Ground state of 6 logarithmic charges on the half-line x > −2 beside 2 fixed charges

6 classical unit charges move on the half-line x > −2, with the pair energy −ln|x − x′|. Each also has the energy U(x) = x − ln|x + 2| − ln|x|, from a uniform field, a charge 1 fixed at −2 and a charge 1 fixed at 0. Find the lowest energy E₀, and how many charges lie on each side of 0.

Bounds, including the cost of any other n, are rounded outwards (lower ones down, upper ones up). Gaps come from the printed bounds.

With the order fixed, and the number n of charges left of 0, every term is convex, so the energy lies above its tangent plane and a stationary point is that sector's minimum. Following Stieltjes, let y = Π(x − x_i). The force on x_i from the other mobile charges is y″/(2y′), and must equal U′ = 1 − 1/(x + 2) − 1/x. So (x² + 2x)y″ + (−2x² + 4)y′ vanishes at all 6 zeros of y, and is a multiple of y. The leading power fixes the factor as −12x + λ, with λ still free.

Moving −12xy to the left leaves a tridiagonal eigenvalue problem for λ:
1 ↦ 12x
x ↦ 10x² + 4
x² ↦ 8x³ + 2x² + 12x
x³ ↦ 6x⁴ + 6x³ + 24x²
x⁴ ↦ 4x⁵ + 12x⁴ + 40x³
x⁵ ↦ 2x⁶ + 20x⁵ + 60x⁴
x⁶ ↦ 30x⁶ + 84x⁵
The leading minors of λ minus this matrix, by the three-term recursion, are
λ
λ² − 48
λ³ − 2λ² − 168λ + 96
λ⁴ − 8λ³ − 348λ² + 1104λ + 8640
λ⁵ − 20λ⁴ − 492λ³ + 5760λ² + 35712λ − 126720
λ⁶ − 40λ⁵ − 332λ⁴ + 17520λ³ + 4032λ² − 1105920λ + 460800
λ⁷ − 70λ⁶ + 700λ⁵ + 30840λ⁴ − 438912λ³ − 2194560λ² + 27638784λ + 7464960

The last has 7 real roots. Each gives a y with a different n, as isolating its zeros in interval arithmetic shows, so every sector is covered. Σx and E use the unrounded zeros.
λ | Σx | zeros | n | E, at least
−18.644 | 24.322 | 0.349, 1.142, 2.372, 4.095, 6.463, 9.9 | 0 | −9.9039
−8.734 | 19.367 | −1.639, 0.6, 1.781, 3.489, 5.851, 9.285 | 1 | −14.8186
−0.265 | 15.132 | −1.751, −1.143, 1.161, 2.89, 5.266, 8.71 | 2 | −16.766303
7.862 | 11.069 | −1.806, −1.356, −0.679, 2.185, 4.626, 8.1 | 3 | −16.2549
17.496 | 6.252 | −1.846, −1.494, −0.978, −0.392, 3.691, 7.272 | 4 | −13.2015
29.23 | 0.385 | −1.877, −1.597, −1.186, −0.7, −0.247, 5.991 | 5 | −7.1380
43.055 | −6.527 | −1.9, −1.673, −1.338, −0.932, −0.514, −0.17 | 6 | 2.5062
Each sector attains its E, so −16.766303 ≤ E₀ ≤ −16.766302, with n = 2. Any other n costs at least 0.51 more. For n = 2, y ≈ x⁶ − 15.13x⁵ + 55.66x⁴ + 37.54x³ − 307.7x² − 20.40x + 308.2.

Cluster bounds, for comparison. Averaging over all subsets of m charges, E is 30/(m(m − 1)) times the mean energy of a subset in the weaker field tU, with t = (m − 1)/5. The same equation gives a subset's minimum. The last column is the gap per pair, relative to the unit coupling.
m | t | best positions | minimum | factor | lower bound | gap
2 | 1/5 | −1.571, 5.651 | −1.83555 | 15 | −27.534 | 72%
3 | 2/5 | −1.616, 1.941, 7.243 | −4.39579 | 5 | −21.979 | 35%
4 | 3/5 | −1.751, −0.876, 2.84, 7.339 | −7.59051 | 5/2 | −18.977 | 15%
5 | 4/5 | −1.751, −1.038, 1.697, 4.27, 8.146 | −11.94987 | 3/2 | −17.925 | 7.7%